Certifying the spin gap of triafulvalene in the Hubbard model

The molecule is C₆H₄, with the SMILES C1=CC1=C1C=C1. Its six carbons, numbered in that order, have one π orbital each, and the seven bonds are 1–2–3–4–5–6, 1–3 and 4–6. The Hamiltonian is H = −t Σ hᵢⱼ + U Σ nᵢ↑nᵢ↓, where hᵢⱼ = Σσ (c†ᵢσ cⱼσ + h.c.) hops along a bond. Here t = 1 and U = 4, so energies are in units of t.

For six π electrons in this finite lattice model, E(S) is the lowest energy with total spin S. Which spin lies lowest, and by how much?

Bounds are rounded outwards (lower ones down, upper ones up, after a tiny safety margin that can shift even round values). Gaps and percentages come from the rounded numbers.

The Hückel levels are −2.414, −1.732, 0.414, 1 (twice) and 1.732, so six free electrons close a shell below a gap of 0.586. The odd ring on atoms 1, 2 and 3 puts the graph outside Lieb's theorem.

S | multiplets | free electrons | E(S) ≤ (numerical eigenvector)
0 | 175 | −7.46 | −3.383
1 | 189 | −6.88 | −2.999
2 | 35 | −4.15 | −1.913
3 | 1 | 0.00 | 0.001

The trial states suggest Δ = E(1) − E(0) ≈ 0.384, but a positive lower bound on Δ needs a lower bound on E(1) above −3.383. We minimize ⟨H⟩ over moments for which ⟨A†B⟩ is a positive semidefinite matrix, and verify the dual solution in interval arithmetic. The sector enters as ⟨A†Z⟩ = 0 for Z = Σnᵢ − 6 and the total Sᶻ − S and S⁺, which annihilate a multiplet's top state. Moments are averaged over the eight permutations of the atoms that preserve H. Rung 0 draws A and B from 1, cᵢσ, nᵢ, nᵢ↑nᵢ↓, cᵢ↑cᵢ↓ and the spins Sᵢ, and each later rung adds a family, all together with adjoints, spin-rotated images and i ↔ j.

rung | added | moments | seconds | E(0) ≥ | E(1) ≥ | Δ ≥ | Δ ≤
0 | – | 36 and 62 | 0.2 | −7.124 | −6.871 | −3.488 | 4.125
1 | nᵢ↓cᵢ↑ on the 6 atoms | 48 and 86 | 0.2 | −4.340 | −3.680 | −0.297 | 1.341
2 | Sᶻᵢcⱼ↑ + S⁻ᵢcⱼ↓ on the 7 bonds | 84 and 165 | 0.3 | −3.499 | −3.231 | 0.152 | 0.500
3 | Sᶻᵢcₖ↑ + S⁻ᵢcₖ↓ on the 4 pairs i, k two bonds apart | 111 and 232 | 0.5 | −3.475 | −3.206 | 0.177 | 0.476
4 | nᵢcⱼ↑ on the 7 bonds | 163 and 343 | 1.1 | −3.455 | −3.119 | 0.264 | 0.456
5 | c†ⱼ↓cᵢ↑cᵢ↓ on the 7 bonds | 229 and 479 | 1.7 | −3.413 | −3.052 | 0.331 | 0.414
6 | c†ᵢσ cⱼσ′ and cᵢσ cⱼσ′ on the 7 bonds | 253 and 538 | 2.4 | −3.406 | −3.051 | 0.332 | 0.407
7 | the spin-½ parts of c†cc, one factor per atom, on the 6 connected triples | 371 and 809 | 9.7 | −3.387 | −3.017 | 0.366 | 0.388

Rung 2 is the first to prove Δ > 0, and the last bracket is 5.7% as wide as the expected gap. For the other spins, rung 1 without the condition on S⁺ gives E(S) ≥ −2.225 for all S ≥ 2. So the ground state is a singlet, and these bounds put every other spin at least 0.366 higher. Here the sectors are small enough for verified Cholesky factorizations of H − E. With the numerical eigenvectors they give −3.3840 ≤ E(0) ≤ −3.3839 and −2.9998 ≤ E(1) ≤ −2.9997, so 0.3841 ≤ Δ ≤ 0.3843. The differences of each rung's two lower bounds, 0.660, 0.268, 0.269, 0.336, 0.361, 0.355 and 0.370 from rung 1 on, are only estimates. At rung 7, a rotation-invariant mixture with only ⟨S²⟩ ≥ 2 has 371 moments and gives E(1) ≥ −3.162, a loss of 0.145. Keeping Sᶻ = 1 but dropping the condition on S⁺ gives −3.017, with no loss at these digits.

Some uncertified moments at rung 7, beside the symmetry-averaged trial states', are:

moment | S = 0, optimum | S = 0, trial | S = 1, optimum | S = 1, trial
⟨Sᶻ₁⟩ | 0.000 | 0.000 | 0.206 | 0.202
⟨Sᶻ₃⟩ | 0.000 | 0.000 | 0.088 | 0.096
⟨h₁₂⟩ | 1.359 | 1.367 | 0.734 | 0.752
⟨h₁₃⟩ | 0.422 | 0.416 | 0.705 | 0.697
⟨h₃₄⟩ | 1.356 | 1.363 | 0.953 | 0.948
electrons per orbital at −1.732 | 1.745 | 1.742 | 1.687 | 1.684
electrons per orbital at 0.414 | 1.599 | 1.610 | 0.982 | 0.994
electrons per orbital at 1.000 | 0.283 | 0.278 | 0.634 | 0.625
electrons per orbital at 1.732 | 0.261 | 0.261 | 0.237 | 0.245

For other values of U the first rungs give these lower bounds on Δ.

U | E(0) ≤ | E(1) ≤ | difference | rung 1 | rung 2 | rung 3 | rung 4 | rung 5 | rung 6 | rung 7
1 | −6.074 | −5.622 | 0.452 | 0.372 | 0.413 | 0.419 | 0.441 | 0.449 | 0.449 | 0.451
2 | −4.952 | −4.535 | 0.417 | 0.110 | 0.292 | 0.308 | 0.369 | 0.402 | 0.403 | 0.413
8 | −1.911 | −1.672 | 0.239 | −0.434 | 0.072 | 0.108 | 0.157 | 0.189 | 0.193 | 0.226
16 | −0.988 | −0.864 | 0.124 | −0.273 | 0.051 | 0.069 | 0.089 | 0.098 | 0.102 | 0.117